The order of the low levels of LiH₃⁴⁺ (60° rhombus, R = 1.5 bohr)

Two electrons move in the continuum around fixed nuclei: Li, H(1), H(2) and H(3) go round a rhombus of side R, whose angle at Li is 60°, where R = 1.5. In atomic units Ĥ = h₁ + h₂ + 1/r₁₂, with h = −∇²/2 − 3/r_Li − 1/r_H(1) − 1/r_H(2) − 1/r_H(3). Energies omit the nuclear repulsion, 3·1/1.5 + 2·3/1.5 + 3/2.598 ≈ 7.155. The point group is C2v, with Li at (0, 0, 0.87), H(1) at (0, 0.75, −0.43), H(2) at (0, 0, −1.73) and H(3) at (0, −0.75, −0.43). Levels are numbered 1¹A₁, 2¹A₁, … in each sector. How much of their order can be proved?

Bounds are rounded outwards (lower ones down, upper ones up). Gaps come from the printed numbers.

The states of h below −0.95 are counted by the eigenvalues above 1 of its Birman–Schwinger kernel. Expanding that in 2024 Sturmians, with a bound on the rest, shows that eigenvalue number 28 is at most 0.977, so there are only 27: 12×a₁ + 6×b₂ + 6×b₁ + 3×a₂. Gaussian orbitals |i⟩ approximate those, and 2×b₂ + 2×b₁ + 3×a₁ more allow for correlation. Bounds on their residuals prove h ≥ Σ eᵢ|i⟩⟨i| − 0.95(1 − P), where P projects on all 34. These are the main ones used below, with their radius about the centre of charge, their mean inverse distance from each kind of centre (which shows where they sit) and their e:

orbital | √⟨r²⟩ | ⟨1/r_Li⟩ | ⟨1/r_H(1)⟩ | ⟨1/r_H(2)⟩ | e
1a₁ | 0.998 | 2.96 | 0.69 | 0.40 | −6.249
2a₁ | 1.20 | 0.83 | 1.10 | 0.78 | −3.728
1b₂ | 1.42 | 0.77 | 0.95 | 0.50 | −2.985
1b₁ | 1.55 | 0.82 | 0.64 | 0.44 | −2.662
3a₁ | 1.9 | 0.62 | 0.68 | 1.17 | −2.445
4a₁ | 2.1 | 0.84 | 0.47 | 0.34 | −2.266
2b₂ | 1.9 | 0.68 | 0.67 | 0.50 | −2.019
2b₁ | 2.1 | 0.56 | 0.54 | 0.53 | −1.841
5a₁ | 2.6 | 0.50 | 0.51 | 0.43 | −1.710

Without repulsion a configuration has its bare energy, the sum of its e. A state with an electron outside P is only known to lie above −6.249 − 0.95 = −7.199, a ceiling on every bound from these orbitals. Bazley's projection restores part of the repulsion: by Cauchy–Schwarz, 1/r₁₂ is at least the operator that is (Q r₁₂ Q)⁻¹ on a set Q of configurations and 0 elsewhere, so that replacement lowers every level. Here Q holds all 1156 products, and the true Ĥ in the same space gives upper bounds (53 s). Each gap is relative to the level's distance below the one-electron ion at −6.246.

level | leading configuration (uncertified) | its bare energy | lower | upper | gap
1¹A₁ | (1a₁)² 95% | −6.249 − 6.249 = −12.498 | −10.953 | −10.802 | 3.3%
1³A₁ | 1a₁ 2a₁ 98% | −6.249 − 3.728 = −9.977 | −9.344 | −9.327 | 0.55%
2¹A₁ | 1a₁ 2a₁ 91% | −6.249 − 3.728 = −9.977 | −9.239 | −9.185 | 1.8%
1³B₂ | 1a₁ 1b₂ 97% | −6.249 − 2.985 = −9.234 | −8.577 | −8.558 | 0.82%
1¹B₂ | 1a₁ 1b₂ 94% | −6.249 − 2.985 = −9.234 | −8.531 | −8.499 | 1.4%
1³B₁ | 1a₁ 1b₁ 95% | −6.249 − 2.662 = −8.911 | −8.238 | −8.220 | 0.91%
2³A₁ | 1a₁ 3a₁ 94% | −6.249 − 2.445 = −8.694 | −8.189 | −8.168 | 1.1%
1¹B₁ | 1a₁ 1b₁ 90% | −6.249 − 2.662 = −8.911 | −8.186 | −8.154 | 1.7%
3¹A₁ | 1a₁ 3a₁ 89% | −6.249 − 2.445 = −8.694 | −8.130 | −8.080 | 2.7%
3³A₁ | 1a₁ 4a₁ 93% | −6.249 − 2.266 = −8.515 | −7.911 | −7.893 | 1.1%
4¹A₁ | 1a₁ 4a₁ 85% | −6.249 − 2.266 = −8.515 | −7.851 | −7.811 | 2.6%
2³B₂ | 1a₁ 2b₂ 92% | −6.249 − 2.019 = −8.268 | −7.698 | −7.675 | 1.6%
2¹B₂ | 1a₁ 2b₂ 87% | −6.249 − 2.019 = −8.268 | −7.665 | −7.626 | 2.8%
2³B₁ | 1a₁ 2b₁ 91% | −6.249 − 1.841 = −8.090 | −7.598 | −7.580 | 1.3%
2¹B₁ | 1a₁ 2b₁ 85% | −6.249 − 1.841 = −8.090 | −7.574 | −7.545 | 2.2%
4³A₁ | 1a₁ 5a₁ 90% | −6.249 − 1.710 = −7.959 | −7.535 | −7.511 | 1.9%
5¹A₁ | 1a₁ 5a₁ 82% | −6.249 − 1.710 = −7.959 | −7.520 | −7.484 | 2.9%

The same calculation puts every other level at −7.464 or above, so exactly 9·1 + 8·3 = 33 states lie lower, counting each level's spin and spatial degeneracy. The proved order is 1¹A₁ < 1³A₁ < 2¹A₁ < 1³B₂ < 1¹B₂ < 1³B₁ < {2³A₁, 1¹B₁} < 3¹A₁ < 3³A₁ < 4¹A₁ < 2³B₂ < 2¹B₂ < 2³B₁ < 2¹B₁ < {4³A₁, 5¹A₁}, with overlapping enclosures in braces.

Separate Temple–Lehmann bounds with correlated Gaussians narrow 1¹A₁ to [−10.8143045, −10.8142917], 1³A₁ to [−9.3293705, −9.3292979] and 1³B₂ to [−8.560992, −8.560841].

Where one configuration makes up at least half of both a triplet and a singlet of the same symmetry, the best of these enclosures test Hund's rule. The means are those of the pure configuration in each spin:

configuration | levels | ⟨r₁₂⟩ | ⟨1/r₁₂⟩ | singlet − triplet | lower level
1a₁ 2a₁ | 1³A₁, 2¹A₁ | 1.71, 1.60 | 0.673, 0.840 | [0.0902979, 0.1443705] | triplet
1a₁ 1b₂ | 1³B₂, 1¹B₂ | 1.65, 1.55 | 0.707, 0.809 | [0.029841, 0.061992] | triplet
1a₁ 1b₁ | 1³B₁, 1¹B₁ | 1.61, 1.50 | 0.738, 0.865 | [0.034, 0.084] | triplet
1a₁ 3a₁ | 2³A₁, 3¹A₁ | 2.33, 2.28 | 0.542, 0.631 | [0.038, 0.109] | triplet
1a₁ 4a₁ | 3³A₁, 4¹A₁ | 1.80, 1.76 | 0.654, 0.794 | [0.042, 0.100] | triplet
1a₁ 2b₂ | 2³B₂, 2¹B₂ | 1.97, 1.93 | 0.624, 0.698 | [0.010, 0.072] | triplet
1a₁ 2b₁ | 2³B₁, 2¹B₁ | 2.31, 2.29 | 0.529, 0.572 | [0.006, 0.053] | triplet
1a₁ 5a₁ | 4³A₁, 5¹A₁ | 2.59, 2.58 | 0.468, 0.493 | [−0.009, 0.051] | undecided